The Neumann gap of a polyomino of 20 squares

· · A B C · ·
· D E F G · ·
H I J K L M ·
N O · P Q R S
· · · T · · ·

With ∂ψ/∂n = 0 on the boundary of these 20 unit squares, the continuum −∇² has λ₁ = 0. Bound λ₂. How good are the upper bounds from its area and moments?

Bounds are rounded outwards (lower ones down, upper ones up). Widths and ratios come from the printed bounds.

Let m be the mean of ψ on a square. Over adjacent pairs, Σ(m − m′)² ≤ ∫|∇ψ|², and the variance within the squares is at most ∫|∇ψ|²/π². Adding the variances between and within them gives 1/λ₂ ≤ 1/a + 1/π², where a is the gap of the squares' graph Laplacian.

Dropping AE, CG, DI, EJ, GL, NO, PQ and QR leaves a tree. Join every pair of squares by its path. By Cauchy–Schwarz, 20/a is at most the largest total length of the paths through one link.

link | smaller side | sizes | each side's summed distances to it | total length
FK | ABCDEFG | 7, 13 | 9, 28 | 7×13 + 13×9 + 7×28 = 404
JK | HIJNO | 5, 15 | 8, 31 | 5×15 + 15×8 + 5×31 = 350
KL | LMQRS | 5, 15 | 7, 32 | 5×15 + 15×7 + 5×32 = 340
IJ | HINO | 4, 16 | 4, 46 | 4×16 + 16×4 + 4×46 = 312
LM | MRS | 3, 17 | 3, 48 | 3×17 + 17×3 + 3×48 = 246
BF | ABC | 3, 17 | 2, 45 | 3×17 + 17×2 + 3×45 = 220
MR | RS | 2, 18 | 1, 65 | 2×18 + 18×1 + 2×65 = 184
HI | HN | 2, 18 | 1, 63 | 2×18 + 18×1 + 2×63 = 180
EF | DE | 2, 18 | 1, 47 | 2×18 + 18×1 + 2×47 = 148
KP | PT | 2, 18 | 1, 41 | 2×18 + 18×1 + 2×41 = 136
RS | S | 1, 19 | 0, 83 | 19 + 83 = 102
HN | N | 1, 19 | 0, 81 | 19 + 81 = 100
DE | D | 1, 19 | 0, 65 | 19 + 65 = 84
IO | O | 1, 19 | 0, 65 | 19 + 65 = 84
AB | A | 1, 19 | 0, 63 | 19 + 63 = 82
BC | C | 1, 19 | 0, 63 | 19 + 63 = 82
PT | T | 1, 19 | 0, 59 | 19 + 59 = 78
LQ | Q | 1, 19 | 0, 53 | 19 + 53 = 72
FG | G | 1, 19 | 0, 49 | 19 + 49 = 68

So a ≥ 5/101 and λ₂ ≥ 0.0492. The full Laplacian has the diagonal (2, 3, 2, 2, 4, 4, 3, 2, 4, 3, 4, 4, 2, 2, 2, 3, 3, 3, 1, 1). With 0.172 taken off it, the pivots are 1.83, 2.28, 1.39, 1.83, 2.56, 2.58, 1.33, 1.83, 2.56, 1.56, 1.88, 1.41, 1.12, 0.911, −2.49, 2.61, 2.00, 1.41, 0.120, 0.021. Only O's is negative, so a > 0.172 and λ₂ ≥ 0.169. From above, try a bilinear ψ with these corner values:

  ·   ·   3   2  −1  −2   ·   ·
  ·  10   6   2  −2  −3   ·   ·
 17  13   8   2  −4  −8 −12   ·
 17  16  11  −2  −7 −11 −14 −16
 18  17  16  −9  −9 −12 −15 −16
  ·   ·   · −10 −10   ·   ·   ·

Summed from A to T, ∫|∇ψ|² = (60 + 76 + 12 + 160 + 160 + 160 + 120 + 60 + 204 + 592 + 256 + 150 + 112 + 12 + 124 + 184 + 88 + 60 + 16 + 6)/6 = 1306/3, ∫ψ² = (408 + 40 + 150 + 3160 + 808 + 88 + 708 + 8958 + 5286 + 1096 + 400 + 2100 + 4612 + 10410 + 8158 + 1726 + 3466 + 6114 + 8380 + 3252)/36 = 17330/9 and ∫ψ = −3/4. Without its mean, ψ gives λ₂ ≤ 0.227. On triangles of diameter h, Crouzeix–Raviart elements with Liu's correction, and conforming linear ones, give these lower and upper bounds:

h | edges | lower | upper | width/upper | time
1 | 133 | 0.184 | 0.229 | 20% | 10 ms
1/2 | 506 | 0.196 | 0.214 | 8.4% | 20 ms
1/4 | 1972 | 0.2016 | 0.2083 | 3.2% | 50 ms
1/8 | 7784 | 0.2036 | 0.2062 | 1.3% | 0.4 s (also bounding λ₃ to λ₆)

From the picture's lower left corner, the centroid is (33/10, 13/5), the variances of x and y are 823/300 and 103/75, and their covariance is −13/100. So x, less its mean, gives λ₂ ≤ 0.365, which is 1.8 times the table's 0.2062. The disc of equal area (Szegő–Weinberger) gives 1.8412²π/20 ≤ 0.533, or 2.6 times.